Choosing N-representability conditions beyond P, Q and G: 5 electrons in 6 orbitals of GeAs at 5.15 Å

GeAs, with its nuclei 5.15 Å apart along z. We keep 5 electrons in 6 localized ROHF/def2-TZVP orbitals of the doublet, and freeze the other 60. Filled in the mean field: 1 = s(Ge), 2 = pz(Ge). Half filled: 3 = p(As). Empty: 4 = pz(As), 5 = p(Ge), 6 = p′(Ge).

H = Σ h_pq E_pq + ½ Σ (pq|rs)(E_pq E_rs − δ_qr E_ps), where E_pq = a_p†a_q + b_p†b_q, and a and b annihilate up and down electrons. Our bounds are for this finite model, defined by these rounded integrals, with h_pq = h_qp, (pq|rs) = (qp|rs) = (rs|pq) and all others zero. All energies are in millihartree.
h11 = −1701, h22 = −1302, h33 = −758, h44 = −781, h55 = −1330, h66 = −1330, h12 = −13, h14 = −13, h24 = −43, h35 = −4
(11|11) = 408, (11|22) = 348, (11|33) = 101, (11|44) = 109, (11|55) = 365, (11|66) = 365, (22|22) = 332, (22|33) = 107, (22|44) = 116, (22|55) = 308, (22|66) = 308, (33|33) = 391, (33|44) = 342, (33|55) = 100, (33|66) = 99, (44|44) = 382, (44|55) = 106, (44|66) = 106, (55|55) = 362, (55|66) = 320, (66|66) = 362
(12|12) = 74, (14|14) = 1, (15|15) = 79, (16|16) = 79, (24|24) = 4, (25|25) = 20, (26|26) = 20, (34|34) = 22, (56|56) = 21
(11|12) = −1, (11|14) = 5, (11|24) = 24, (11|35) = 1, (22|14) = 3, (22|24) = 21, (22|35) = 1, (33|12) = 14, (33|14) = −1, (33|24) = −19, (33|35) = −2, (44|12) = 16, (44|14) = −1, (44|24) = −22, (44|35) = −1, (55|12) = −1, (55|14) = 4, (55|24) = 20, (55|35) = 1, (66|12) = −1, (66|14) = 4, (66|24) = 20, (66|35) = 1
(12|14) = 8, (12|24) = −2, (15|34) = −1, (15|45) = 1, (16|46) = 1, (23|34) = −2, (25|45) = 2, (26|46) = 2

How cheaply can we bound the energy E of the lowest doublet to within 0.7? The variational 2-RDM (two-electron reduced density matrix) lower bound, or bootstrap, is a semidefinite program. Its unknowns are the one- and two-body moments (expectation values), and it minimizes ⟨H⟩ under conditions that the true state meets. The moments that it finds, the minimizer, need not be those of any state. They can be taken real, and averaged over spin rotations and the changes of orbitals' signs that leave H unchanged. For an open shell, averaging over rotations makes the program smaller but the bound weaker. We start with the sum rules ⟨N⟩ = 5, ⟨E_pq N⟩ = 5⟨E_pq⟩ and ⟨S²⟩ = ¾, and with ⟨O†O⟩ ≥ 0 for every O that removes two electrons (the P condition), adds two (Q) or moves one (G). At each step we try further conditions, going on to larger ones, up to a limit, if none gains much. We shortlist them by their results, and from that list keep the cheapest that meets the target, or else the cheapest that gains at least nine tenths as much as the best.

For orbital 1, say, α1 = a1†a1, β1 = b1†b1, α1′ = 1 − α1, n1 = E11, m1 = 2 − n1, q1 = n1 − 1, S1 is its spin, and z1, s1 and d1 project on zero, single and double occupation. A configuration lists the number of electrons in each orbital. The upper bound comes from a truncated configuration-interaction (CI) trial state, here CI with a fixed number of electrons in each group of orbitals (2 in {1,5}, 1 in {2}, 1 in {3}, 0 in {4}, 1 in {6}), at −4424.67. Its main configurations, with their weights rounded down, are 211001 98.5%, 011021 1.4%. We build several such states with the help of full CI, which is affordable here, and pick one with a small error. Full CI also guides the search, by showing how much is left to gain. Numbers are computed in floating point unless they are called proved. Proved bounds are rounded outwards. Unproved energies and gains can be off by 1 in their last digit, as we round them so that they add up. Working uses the printed numbers, an expectation value given without working uses the unrounded moments, and a 0 may be a small number rounded.

Step 1. P, Q and G give −4434.50, which leaves a gap of 9.83. We show a few of the moments, rounded, in units of 10⁻⁴. We mostly pick ones that differ a lot from the trial state's, or that a test below depends on.
moment | meaning | trial state | minimizer
d4 | pz(As) doubly occupied | 0 | 44
n4 | electrons in pz(As) | 0 | 4890
z1 | s(Ge) empty | 147 | 375
q3n4 | excess electrons in p(As) times electrons in pz(As) | 0 | −4024
S1·S2 | spin correlation of s(Ge) and pz(Ge) | 0 | 173
S3·S6 | spin correlation of p(As) and p′(Ge) | −5000 | −1008
E61² | a pair from s(Ge) to p′(Ge) | 0 | −1585
Against the trial state, the minimizer changes the terms of H that move no electrons by +12.5. Among the others, it saves most on moving a pair from s(Ge) to p′(Ge) (−12.5), then an electron from pz(Ge) to pz(As) (−8.8).

To find the numbered tests, we scan thousands of simple inequalities at the minimizer, and pick a few that it breaks, favouring short ones with a large estimated gain.

(1) W = S1·S4 − 3 S1·S2 vanishes unless s(Ge) has an unpaired electron. If only orbital 4 has one too, W ≥ −¾, and if only 2 has, W ≥ −¾. If both have, W is −½ in the quartet and ½ ± ½√13 in the doublets. So, rounding down, W ≥ −(11/8) s1.
⟨(11/8) s1 + S1·S4 − 3 S1·S2⟩ = (11/8)(13) + (−137) − 3(173) ≈ −638, which is impossible. The trial state gives 0.

(2) X = q3 + n4, the electrons in p(As) and pz(As) less 1, takes integer values, so X² ≥ X.
⟨X⟩ = ⟨q3 + n4⟩ = −3465 + 4890 = 1425
⟨X²⟩ = ⟨1 + n4 − s3 + 2 d4 + 2 q3n4⟩ = 10000 + 4890 − 6534 + 2(44) + 2(−4024) = 396
⟨½X(X − 1)⟩ = ½(396) − ½(1425) = −514.5, which is impossible. The trial state gives 0.

(3) The spin of pz(Ge) can couple to s(Ge) only while that holds one electron, and S1·S2 is −¾ in a singlet and ¼ in a triplet. So S1·S2 ≤ ¼ s1.
⟨¼ s1 − S1·S2⟩ = ¼(13) − 173 ≈ −170, which is impossible. The trial state gives 0.

Erdahl's T1 condition is ⟨O†O + OO†⟩ ≥ 0 for any sum O of products of three annihilators. The three-body terms cancel. T2 is like T1, but for products of a creator followed by two annihilators. Braces limit O to some orbitals. Three sets in braces give the orbitals for each of O's three factors. Doublet or quartet limits O to that spin. We can ask that a few orbitals have a positive reduced density matrix, with only the electron numbers and spins that the other orbitals can complete. Its higher moments are new unknowns, shared with any other condition on those orbitals.
A condition's cost is its number of Lagrange multipliers: one for an equation or inequality, and r(r + 1)/2 for each spin block with r rows, which makes 2034 for P, Q and G. Its least eigenvalue is that of its matrix at the current minimizer, in the moments' units, with a row for each distinct product of operators. Its gain is the rise in the bound when we add it and solve again. A density matrix has a row for each allowed state. Higher moments are chosen to make the least eigenvalue as large as possible, even where kept conditions share them.
To search for good orbitals for a type of condition, we estimate the gains of many choices, solve with up to three of the most promising, and list the best. Other candidates may just take the orbitals of a numbered test. In all we solve with 17 conditions, and list 9.
condition | cost | least eigenvalue | gain
(1) alone | 1 | – | 1.26
(2) alone | 1 | – | 2.44
density matrix of {1,2} | 15 | −85 | 1.51
T1 on {1,5,6} | 37 | −141 | 0.97
T2 on {1,2} | 39 | −233 | 1.42
quartet T2 on {1,3,4} | 45 | −87 | 0.34
density matrix of {1,5,6} | 104 | −17 | 3.39
(1) for every choice of orbitals | 120 | – | 3.21
T1 on {1}{2,5,6}{2,4,5,6} | 141 | −141 | 1.70
We keep the density matrix of {1,5,6}, and the gap falls to 6.44.

Step 2.
moment | meaning | trial state | minimizer
n4 | electrons in pz(As) | 0 | 4783
q3n4 | excess electrons in p(As) times electrons in pz(As) | 0 | −3991
S2·S5 | spin correlation of pz(Ge) and p(Ge) | 0 | 636
S3·S6 | spin correlation of p(As) and p′(Ge) | −5000 | −734
E42 | an electron from pz(Ge) to pz(As) | 0 | −807

(4) X = α3 + β3 + α4 + β4 − β1′ − 1 takes integer values, so X(X − 1) ≥ 0.
⟨½X(X − 1)⟩ = ⟨1 + 2 β1′ − α3 − β3 − α4 − β4 − β1′α3 − β1′β3 − β1′α4 − β1′β4 + α3β3 + α3α4 + β3α4 + α3β4 + β3β4 + α4β4⟩ = 10000 + 2(238) − 3272 − 3272 − 2391 − 2391 − 0 − 29 − 102 − 133 + 0 + 252 + 144 + 144 + 252 + 56 = −266, which is impossible. The trial state gives 147. Mixing in 266/413 ≈ 64% of the trial state would repair it, so alone it can close at most that much of the gap.

(5) This tests the amplitude for moving an electron from pz(Ge) to pz(As) with the T1 operators u = a1a2b5, v = a1b2a5 and w = a1b4a5, writing (u,v) for ⟨u†v + vu†⟩.
(u,u) = ⟨α1α2β5 + α1′α2′β5′⟩ = ⟨α1′ − α1′α2 − α1′β5 + α2β5⟩ = 238 − 87 − 188 + 448 = 411
(v,v) = ⟨α1β2α5 + α1′β2′α5′⟩ = ⟨α1′ − α1′β2 − α1′α5 + β2α5⟩ = 238 − 161 − 188 + 448 = 337
(w,w) = ⟨α1β4α5 + α1′β4′α5′⟩ = ⟨α1′ − α1′β4 − α1′α5 + β4α5⟩ = 238 − 102 − 188 + 1417 = 1365
(u,v) = ⟨−a2†b5†b2a5⟩ = 424
(u,w) = ⟨−a5†b4†b5a2⟩ = 137
(v,w) = ⟨−b4†b2α1′ + b4†b2α5⟩ = −2 + (−104) = −106
For O = 6u − 6v − w, (O,O) = 36(411) + 36(337) + 1365 − 72(424) − 12(137) + 12(−106) = −5151, which is impossible. The trial state gives 0.

(6) X = m1 + q3 + n4 takes integer values, so X² ≥ X.
⟨X⟩ = ⟨m1 + q3 + n4⟩ = 476 + (−3455) + 4783 = 1804
⟨X²⟩ = ⟨1 + m1 + n4 + 2 z1 − s3 + 2 d4 + 2 m1q3 + 2 m1n4 + 2 q3n4⟩ = 10000 + 476 + 4783 + 2(236) − 6545 + 2(56) + 2(−417) + 2(469) + 2(−3991) = 1420
⟨½X(X − 1)⟩ = ½(1420) − ½(1804) = −192, which is impossible. The trial state gives 147.

We solve with 21 conditions, and list 11.
condition | cost | least eigenvalue | gain
(4) alone | 1 | – | 0.62
(5) alone | 1 | – | 0.19
(5) with any coefficients | 6 | −72 | 0.23
density matrix of {1,2} | 15 | −55 | 1.12
T1 on {1,2,4} | 37 | −122 | 0.07
T2 on {1,2} | 39 | −150 | 1.11
quartet T2 on {1,4,6} | 45 | −91 | 0.16
T1 on {1}{2,4}{5,6} | 46 | −78 | 0.44
(6) for every choice of orbitals | 60 | – | 0.32
(4) for every choice of orbitals | 60 | – | 0.64
(1) for every choice of orbitals | 120 | – | 1.09
We keep the density matrix of {1,2}, and the gap falls to 5.32.

Step 3.
moment | meaning | trial state | minimizer
n4 | electrons in pz(As) | 0 | 4655
m1q3 | holes in s(Ge) times excess electrons in p(As) | 0 | −353
q3n4 | excess electrons in p(As) times electrons in pz(As) | 0 | −3873
S3·S6 | spin correlation of p(As) and p′(Ge) | −5000 | −1246
E42 | an electron from pz(Ge) to pz(As) | 0 | −820

(7) X = α1′ + α3 + β3 + α4 + β4 − 1 takes integer values, so X(X − 1) ≥ 0.
⟨½X(X − 1)⟩ = ⟨1 − α1′ − α3 − β3 − α4 − β4 + α1′α3 + α1′β3 + α1′α4 + α1′β4 + α3β3 + α3α4 + β3α4 + α3β4 + β3β4 + α4β4⟩ = 10000 − 197 − 3327 − 3327 − 2327 − 2327 + 18 + 3 + 100 + 93 + 0 + 250 + 141 + 141 + 250 + 49 = −460, which is impossible. The trial state gives 0.

We solve with 14 conditions, and list 6.
condition | cost | least eigenvalue | gain
density matrix of {1,3} | 15 | −3.3 | 0.01
T1 on {1,2,4} | 37 | −120 | 0.13
T2 on {1,3} | 39 | −13 | 0.01
quartet T2 on {1,2,4} | 45 | −68 | 0.25
density matrix of {1,3,4} | 104 | −17 | 2.35
T1 on {1,2}{1,4}{5,6} | 126 | −107 | 0.59
The last addition has raised the gain of T1 on {1,2,4} from 0.07 to 0.13. We keep the density matrix of {1,3,4}, and the gap falls to 2.97.

Step 4.
moment | meaning | trial state | minimizer
n4 | electrons in pz(As) | 0 | 5464
q2n4 | excess electrons in pz(Ge) times electrons in pz(As) | 0 | −586
S2·S4 | spin correlation of pz(Ge) and pz(As) | 0 | −3643
S4·S5 | spin correlation of pz(As) and p(Ge) | 0 | −2121
E42 | an electron from pz(Ge) to pz(As) | 0 | −1510
Against the trial state, the minimizer changes the terms of H that move no electrons by +14.43. Among the others, it saves most on moving an electron from pz(Ge) to pz(As) (−13.73), then a pair from s(Ge) to p′(Ge) (−8.40).

(8) This tests the amplitude for moving an electron from pz(Ge) to pz(As) with the T1 operators u = a2b2a4 and v = a2a4b4.
(u,u) = ⟨α2β2α4 + α2′β2′α4′⟩ = ⟨1 − α2 − β2 − α4 + α2β2 + α2α4 + β2α4⟩ = 10000 − 4965 − 4965 − 2732 + 139 + 5 + 2434 = −84, which is already impossible
(v,v) = ⟨α2α4β4 + α2′α4′β4′⟩ = ⟨1 − α2 − α4 − β4 + α2α4 + α2β4 + α4β4⟩ = 10000 − 4965 − 2732 − 2732 + 5 + 2434 + 28 = 2038
(u,v) = ⟨b4†b2 − b4†b2α2 − b4†b2α4⟩ = −755 − (−577) − 259 = −437
For O = 5u + v, (O,O) = 25(−84) + 2038 + 10(−437) = −4432, which is impossible. The trial state gives 5000. So alone it can close at most 4432/9432 ≈ 47% of the gap.

(9) While pz(As) holds one electron, the other orbitals have spin 0 or 1, to make ½ in all. Then S4·S = ½(S² + S4² − (S − S4)²) is ¾ or −¼. So S4·S ≥ −¼ s4.
⟨S4·S⟩ = ⟨¾ s4 + S1·S4 + S2·S4 + S3·S4 + S4·S5 + S4·S6⟩ = ¾(5408) + 0 + (−3643) + 70 + (−2121) + (−1125) = −2763
⟨¼ s4 + S4·S⟩ = ¼(5408) + (−2763) = −1411, which is impossible. The trial state gives 0.

We solve with 16 conditions, and list 8.
condition | cost | least eigenvalue | gain
(9) alone | 1 | – | 0.07
(8) alone | 1 | – | 0.02
(9) for every choice of orbitals | 6 | – | 0.07
T1 on {1,2,4} | 37 | −229 | 0.14
T2 on {2,3} | 39 | −14 | 0.00
quartet T2 on {1,2,4} | 45 | −48 | 0.20
density matrix of {2,3,4} | 104 | −18 | 1.76
T1 on {1,2}{2,4}{5,6} | 126 | −90 | 0.58
We keep the density matrix of {2,3,4}, and the gap falls to 1.21.

Step 5.
moment | meaning | trial state | minimizer
n4 | electrons in pz(As) | 0 | 325
m1n5 | holes in s(Ge) times electrons in p(Ge) | 590 | 664
S2·S4 | spin correlation of pz(Ge) and pz(As) | 0 | −191
S2·S5 | spin correlation of pz(Ge) and p(Ge) | 0 | 154
E41 | an electron from s(Ge) to pz(As) | 0 | 100

(10) This tests the spins and occupations of s(Ge), pz(Ge) and p(Ge) with the T1 operators u = a1a2b5, v = a1b2a5, w = a1a4b5 and x = a1b4a5.
(u,u) = ⟨α1α2β5 + α1′α2′β5′⟩ = ⟨α1′ − α1′α2 − α1′β5 + α2β5⟩ = 21
(v,v) = ⟨α1β2α5 + α1′β2′α5′⟩ = ⟨α1′ − α1′β2 − α1′α5 + β2α5⟩ = 21
(w,w) = ⟨α1α4β5 + α1′α4′β5′⟩ = ⟨α1′ − α1′α4 − α1′β5 + α4β5⟩ = 83
(x,x) = ⟨α1β4α5 + α1′β4′α5′⟩ = ⟨α1′ − α1′β4 − α1′α5 + β4α5⟩ = 84
(u,v) = ⟨−a2†b5†b2a5⟩ = 103
(u,w) = ⟨−a4†a2α1′ + a4†a2β5⟩ = −31
(u,x) = ⟨−a5†b4†b5a2⟩ = 14
(v,w) = ⟨−a4†b5†b2a5⟩ = 14
(v,x) = ⟨−b4†b2α1′ + b4†b2α5⟩ = −33
(w,x) = ⟨−a4†b5†b4a5⟩ = −66
For O = 7u − 7v + w − x, (O,O) = 49(21) + 49(21) + 83 + 84 − 98(103) + 14(−31) − 14(14) − 14(14) + 14(−33) − 2(−66) = −9025, which is impossible. The trial state gives 0.

We solve with 16 conditions, and list 8.
condition | cost | least eigenvalue | gain
(10) alone | 1 | – | 0.31
T1 on {1}{5}{2,4} | 13 | −90 | 0.33
T1 on {1,2,5} | 37 | −82 | 0.19
T2 on {2,5} | 39 | −57 | 0.01
quartet T2 on {1,2,4} | 45 | −32 | 0.21
density matrix of {1,2,4} | 104 | −8.0 | 0.29
T1 on {1,2}{2,4}{5,6} | 126 | −114 | 0.70
T1 on {1,4}{2,4}{5,6} | 126 | −114 | 0.70
We keep T1 on {1,2}{2,4}{5,6}, and the gap falls to 0.51.

T2′ extends T2 by letting each of its two squares add its own single annihilators, on any of the same orbitals, to O.
These five additions cost 453, and meet the target. Leaving out each addition in turn would lose 2.08, 1.06, 0.03, 1.88 and 0.70. So the density matrix of {1,3,4}, the costliest that the target can spare, could now be dropped, which would save 104 and leave a gap of 0.54. For comparison, P, Q and G would leave 8.01 with all of T1 at a cost of 2695, or 4.43 with all of T2′ at a cost of 30201.

For the member of the multiplet with Sz = S, which S₊ annihilates, instead of the average over rotations, P, Q and G alone would cost 5772 and leave an energy gap of 8.74.

For the conditions that we kept, the Lagrange multipliers write H as a constant plus terms with nonnegative expectation values (a sum-of-squares certificate, too long to print). Rounding them and the trial state, checking in exact arithmetic and rounding the result outwards proves −4425.18 ≤ E ≤ −4424.66.
Evaluating the certificate in the trial state shows where the remaining gap is, rounded so as to add up: 0.07 in P, 0.11 in Q, 0.20 in G, 0.01 in the density matrix of {2,3,4} and 0.12 in T1 on {1,2}{2,4}{5,6}. The other conditions have under 0.01 each. Full CI gives −4424.89, so 0.22 of the gap is the trial state's own error.